Squares of spin sums for a Heisenberg magnet on a graph of six sites and ten bonds

Site i has spin sᵢ and spin vector Sᵢ (ħ = 1). Enclose the lowest eigenvalue E₀ of
  (a) H = 2S₁·S₂ + 2S₁·S₃ + 3S₂·S₄ + 3S₂·S₅ + 2S₃·S₄ + 2S₃·S₅ + 4S₃·S₆ + 3S₄·S₅ + 2S₄·S₆ + 2S₅·S₆, with all spins 5/2
  (b) H = S₁·S₂ + S₁·S₃ + S₂·S₄ + S₂·S₅ + S₃·S₄ + S₃·S₅ + S₃·S₆ + S₄·S₅ + S₄·S₆ + S₅·S₆, with all spins 3/2
  (c) H = 2S₁·S₂ + S₁·S₃ + S₂·S₄ + S₂·S₅ + S₃·S₄ + S₃·S₅ + 2S₃·S₆ + S₄·S₅ + 2S₄·S₆ + 2S₅·S₆, with all spins 2

Bounds are rounded outwards (lower ones down, upper ones up). Percentages come from the rounded numbers as printed, and those for product states are rounded up.

(a) Each Sᵢ² is a number, so any diagonal may be added to the matrix of couplings. The diagonal (3, 7, 7, 3, 3, 3) makes it positive semidefinite:
  2H + 3S₁² + 7S₂² + 7S₃² + 3S₄² + 3S₅² + 3S₆² = (1/3)(3S₁ + 2S₂ + 2S₃)² + (1/3)(4S₃ + 2S₄ + 2S₅ + 3S₆)² + (1/3)(−4S₂ + S₃ − 2S₄ − 2S₅)² + (1/3)(S₂ + S₄ + S₅)².
So E₀ ≥ −[3·(35/4) + 7·(35/4) + 7·(35/4) + 3·(35/4) + 3·(35/4) + 3·(35/4)]/2 = −455/4 = −113.75. Not every square can vanish:
  (3S₁ + 2S₂ + 2S₃)² ≥ 27/4. With A = S₁ and B = S₂ + S₃ it equals 6(A + B)² + 3A² − 2B², which is least when A + B, A and B have the spins 1/2, 5/2 and 3.
  (S₂ + S₄ + S₅)² ≥ 3/4, as its spin is at least 1/2.
This adds [(1/3)·(27/4) + (1/3)·(3/4)]/2, and E₀ ≥ −225/2 = −112.5.

For an upper bound, take coherent spins in a plane, with sites 1 to 6 at 0°, 150°, 210°, 300°, 0°, 90°. Each bond gives its coupling times sᵢsⱼ times a cosine. Leaving out any zeros, ⟨H⟩ = (25/2)·(−√3/2) + (25/2)·(−√3/2) + (75/4)·(−√3/2) + (75/4)·(−√3/2) + (25/2)·(−√3/2) + 25·(−1/2) + (75/4)·(1/2) + (25/2)·(−√3/2) = −25/8 − 175√3/4 ≤ −78.9022. For classical vectors of lengths sᵢ the same identity gives H ≥ −325/4, so no product state is more than 3.0% deeper.

To do better, take the state with
  S₁ + S₆ (spin 5) and S₂ + S₃ (spin 5) coupled to spin 0, with scalar product −30
  the singlet S₄·S₅ = −35/4
In a group of sites at its largest spin p, Sᵢ acts as sᵢ/p times the group's spin, and an inner bond gives sᵢsⱼ. A bond between separate factors of the state gives ⟨Sᵢᶻ⟩⟨Sⱼᶻ⟩. This gives ⟨H⟩ = 2·(−15/2) + 2·(−15/2) + 4·(−15/2) + 3·(−35/4) = −345/4 = −86.25.

Hence −112.5 ≤ E₀ ≤ −86.25, a gap of 30% of the trial energy's depth below the spectrum's mean (at 0).

(b) The diagonal (2, 3, 2, 2, 2, 1) makes the couplings positive semidefinite:
  2H + 2S₁² + 3S₂² + 2S₃² + 2S₄² + 2S₅² + S₆² = (1/2)(2S₁ + S₂ + S₃)² + (S₃ + S₄ + S₅ + S₆)² + (1/2)(−S₂ + S₃)² + (S₂ + S₄)² + (S₂ + S₅)².
So E₀ ≥ −[2·(15/4) + 3·(15/4) + 2·(15/4) + 2·(15/4) + 2·(15/4) + 15/4]/2 = −45/2 = −22.5. Also
  (2S₁ + S₂ + S₃)² ≥ 3. With A = S₁ and B = S₂ + S₃ it equals 2(A + B)² + 2A² − B², which is least when the spins are 1/2, 3/2 and 2.
  (−S₂ + S₃)² ≥ 3. With A = S₂ and B = S₃ it equals −(A + B)² + 2A² + 2B², which is least when the spins are 3, 3/2 and 3/2.
This adds [(1/2)·3 + (1/2)·3]/2, and E₀ ≥ −21.

For an upper bound, take coherent spins in a plane, with sites 1 to 6 at 0°, 180°, 180°, 0°, 0°, 180°. Then ⟨H⟩ = (9/4)·(−1) + (9/4)·(−1) + (9/4)·(−1) + (9/4)·(−1) + (9/4)·(−1) + (9/4)·(−1) + 9/4 + 9/4 + (9/4)·(−1) + (9/4)·(−1) = −27/2 = −13.5. For classical vectors the same identity gives H ≥ −27/2, so this is a classical ground state.

To do better, take the state with
  S₁ + S₄ + S₅ (spin 9/2) and S₂ + S₃ + S₆ (spin 9/2) coupled to spin 0, with scalar product −99/4
This gives ⟨H⟩ = −11/4 − 11/4 − 11/4 − 11/4 − 11/4 − 11/4 + 9/4 + 9/4 − 11/4 − 11/4 = −35/2 = −17.5.

Hence −21 ≤ E₀ ≤ −17.5, a gap of 20% of the trial energy's depth below the spectrum's mean (at 0). Numerically (uncertified) E₀ ≈ −17.7751, so the lower bound has 92% of the slack.

(c) The diagonal (5/2, 4, 2, 5/2, 5/2, 3) makes the couplings positive semidefinite:
  2H + (5/2)S₁² + 4S₂² + 2S₃² + (5/2)S₄² + (5/2)S₅² + 3S₆² = (1/10)(5S₁ + 4S₂ + 2S₃)² + (1/3)(2S₃ + 2S₄ + 2S₅ + 3S₆)² + (1/60)(−12S₂ + 4S₃ − 5S₄ − 5S₅)² + (3/4)(S₄ − S₅)².
So E₀ ≥ −[(5/2)·6 + 4·6 + 2·6 + (5/2)·6 + (5/2)·6 + 3·6]/2 = −99/2 = −49.5. Also
  (2S₃ + 2S₄ + 2S₅ + 3S₆)² ≥ 6. With A = S₃ + S₄ + S₅ and B = S₆ it equals 6(A + B)² − 2A² + 3B², which is least when the spins are 0, 2 and 2.
  (S₄ − S₅)² ≥ 4. With A = S₄ and B = S₅ it equals −(A + B)² + 2A² + 2B², which is least when the spins are 4, 2 and 2.
This adds [(1/3)·6 + (3/4)·4]/2, and E₀ ≥ −47.

For an upper bound, take coherent spins in a plane, with sites 1 to 6 at 0°, 180°, 210°, 0°, 0°, 150°. Then ⟨H⟩ = 8·(−1) + 4·(−√3/2) + 4·(−1) + 4·(−1) + 4·(−√3/2) + 4·(−√3/2) + 8·(1/2) + 4 + 8·(−√3/2) + 8·(−√3/2) = −8 − 14√3 ≤ −32.2487. For classical vectors the same identity gives H ≥ −33, so no product state is more than 2.4% deeper.

To do better, take the state with
  S₂ + S₃ + S₆ (spin 6) and S₁ + S₄ + S₅ (spin 6) coupled to spin 0, with scalar product −42
This gives ⟨H⟩ = 2·(−14/3) − 14/3 − 14/3 − 14/3 − 14/3 − 14/3 + 2·4 + 4 + 2·(−14/3) + 2·(−14/3) = −118/3 ≤ −39.3333.

Hence −47 ≤ E₀ ≤ −39.3333, a gap of 19% of the trial energy's depth below the spectrum's mean (at 0). Numerically E₀ ≈ −41.2083, so the lower bound has 76% of the slack.